SU(2) electrons at fillings 1/3, 4/5 and 3/2 of the lowest Landau level, above a metal gate

Electrons with two degenerate flavours on the infinite plane are confined to the lowest Landau level, with ν particles per flux quantum. Lengths are in magnetic lengths ℓ, and energies in e²/ℓ. A metal plane at distance 1.5 gives each charge an opposite image. The pair potential is v(r) = 1/r − 1/√(r² + 9), with transform v̂(k) = 2π(1 − exp(−3k))/k. We bound ε, the least interaction energy per particle less the uniform mean field, over all flavour states, in this projected model.

Bounds are rounded outwards: lower ones and their terms down, and upper ones (the trial states' energies) up. Gaps and percentages come from the printed numbers.

The guiding centres Rⱼ have a structure factor s = ⟨|Σⱼ exp(ik·Rⱼ)|²⟩/N ≥ 0, averaged over angles and without the mean density's peak. Write x = k² and [f] = ∫s f exp(−x/2) dx. A particle has on average aₘ = 2ν − 2(−1)ᵐ + [Lₘ] ≥ 0 partners of relative angular momentum m, with Laguerre's Lₘ(x). Swapping a pair's flavours gives −(−1)ᵐ, so the SU(2) generators' structure factor, also nonnegative, has moments [Lₘ]′ = 3 − (3/2)aₘ for even m and −3 + (1/2)aₘ for odd m. Pairs of holes can't be negative in number either, so aₘ ≥ 12 − 12/ν for odd m and 4 − 4/ν for even m. With U = v̂/(4π), ε = ε₀ + [U]/2, where ε₀ = −½∫U exp(−x/2) dx = −0.47437, rounded down. Since s ≥ 0, any W ≤ U has [W] ≤ [U], and any Y ≥ 0 has [Y] ≥ 0. A certificate is a W whose moment the constraints bound from below. Interval arithmetic proves each inequality for all x > 0.

ν = 1/3.
W = 0.38L₀ + 0.05L₁ = 0.43 − 0.05x ≤ U

x | 0.5 | 1 | 2 | 3 | 4 | 7 | 10 | 15
U | 0.6223 | 0.4751 | 0.3485 | 0.2871 | 0.2494 | 0.1889 | 0.1581 | 0.1291
W | 0.4050 | 0.3800 | 0.3300 | 0.2800 | 0.2300 | 0.0800 | −0.0700 | −0.3200

So [W] = 0.66 − 0.86ν + 0.38a₀ + 0.05a₁, and ε ≥ −0.47437 + 0.18666 = −0.28771.

ν = 4/5.
W = 0.219L₀ − 0.0005L₁ − 0.003L₂ = 0.2155 + 0.0065x − 0.003x²/2 ≤ U
Y = 0.002L₀ − 0.001L₁ + 0.002L₂ = 0.003 − 0.003x + 0.002x²/2 ≥ 0

x | 0.5 | 1 | 1.8 | 4 | 6.9 | 10 | 15
U | 0.6223 | 0.4751 | 0.3660 | 0.2494 | 0.1903 | 0.1581 | 0.1291
W | 0.2184 | 0.2205 | 0.2223 | 0.2175 | 0.1889 | 0.1305 | −0.0245
Y | 0.0018 | 0.0010 | 0.0008 | 0.0070 | 0.0299 | 0.0730 | 0.1830

So [W] − [Y]′ = 0.418 − 0.431ν + 0.222a₀, and ε ≥ −0.47437 + 0.03660 = −0.43777.

ν = 3/2.
W = 0.342L₀ + 0.031L₁ = 0.373 − 0.031x ≤ U

x | 0.5 | 1 | 2 | 4 | 7 | 10 | 15
U | 0.6223 | 0.4751 | 0.3485 | 0.2494 | 0.1889 | 0.1581 | 0.1291
W | 0.3575 | 0.3420 | 0.3110 | 0.2490 | 0.1560 | 0.0630 | −0.0920

So [W] = 0.083 + 0.342(a₀ − 4/3) + 0.031(a₁ − 4), and ε ≥ −0.47437 + 0.04150 = −0.43287.

Upper bounds come from Hartree–Fock states with full flavours and one partly filled. Uniform occupation f of a flavour gives its particles fε₀.

State | ν = 1/3 | ν = 4/5 | ν = 3/2
uniform occupation | −0.1581 | −0.3794 | −0.3953
stripes | −0.2286 (period 4.1) | −0.3961 (period 4.7) | −0.4144 (period 4)
triangular Wigner crystal | −0.2465 | −0.4014 (of holes) | −0.4164
triangular crystal of 2-particle bubbles | −0.2136 | −0.3854 (of holes) | −0.4139

Optimized lower bounds follow, first from the pair constraints up to a given m, and last with one group of them left out.

Constraints | ν = 1/3 | ν = 4/5 | ν = 3/2 | Time
s ≥ 0 alone | −0.4744 | −0.4744 | −0.4744 | –
m ≤ 1 | −0.2830 | −0.4428 | −0.4328 | 0.04 s
m ≤ 3 | −0.2735 | −0.4363 | −0.4328 | 0.05 s
m ≤ 5 | −0.2735 | −0.4355 | −0.4328 | 0.07 s
m ≤ 7 | −0.2735 | −0.4349 | −0.4328 | 0.1 s
m ≤ 11 | −0.2732 | −0.4347 | −0.4327 | 0.1 s
m ≤ 15 | −0.2732 | −0.4346 | −0.4327 | 0.2 s
m ≤ 19 | −0.2732 | −0.4346 | −0.4327 | 0.3 s
m ≤ 19 without aₘ ≥ 0 | −0.4744 | −0.4744 | −0.4327 | –
m ≤ 19 without the flavour channel | −0.2732 | −0.4369 | −0.4327 | –
m ≤ 19 without hole pairs | – | – | −0.4744 | –

With gaps relative to the best trial energy:
At ν = 1/3, −0.2732 ≤ ε ≤ −0.2465 (11%); at maximal polarization, the pair constraints of the one partly filled flavour give ε ≥ −0.2723.
At ν = 4/5, −0.4346 ≤ ε ≤ −0.4014 (8.3%); at maximal polarization, the pair constraints of the one partly filled flavour give ε ≥ −0.4036.
At ν = 3/2, −0.4327 ≤ ε ≤ −0.4164 (3.9%); at maximal polarization, the pair constraints of the one partly filled flavour give ε ≥ −0.4315.

The first amplitudes at the relaxations' optima are uncertified, and 0 means under 0.0005.

m | 0 | 1 | 2 | 3 | 4 | 5 | 6 | 7
pseudopotential Vₘ | 0.601 | 0.192 | 0.106 | 0.0696 | 0.0502 | 0.0383 | 0.0305 | 0.0250
ν = 1/3: aₘ with pair constraints | 0 | 0 | 0 | 0 | 0.49 | 5.36 | 0.12 | 0
in the best trial state | 0 | 0.28 | 0 | 1.40 | 0 | 2.08 | 0 | 1.52
ν = 4/5: aₘ with pair constraints | 0 | 1.45 | 3.24 | 2.08 | 0 | 0.22 | 0 | 6.85
in the best trial state | 0 | 3.00 | 0 | 3.04 | 0 | 3.18 | 0 | 3.34
ν = 3/2: aₘ with pair constraints | 1.33 | 4.00 | 1.40 | 5.56 | 1.69 | 4.00 | 1.33 | 4.00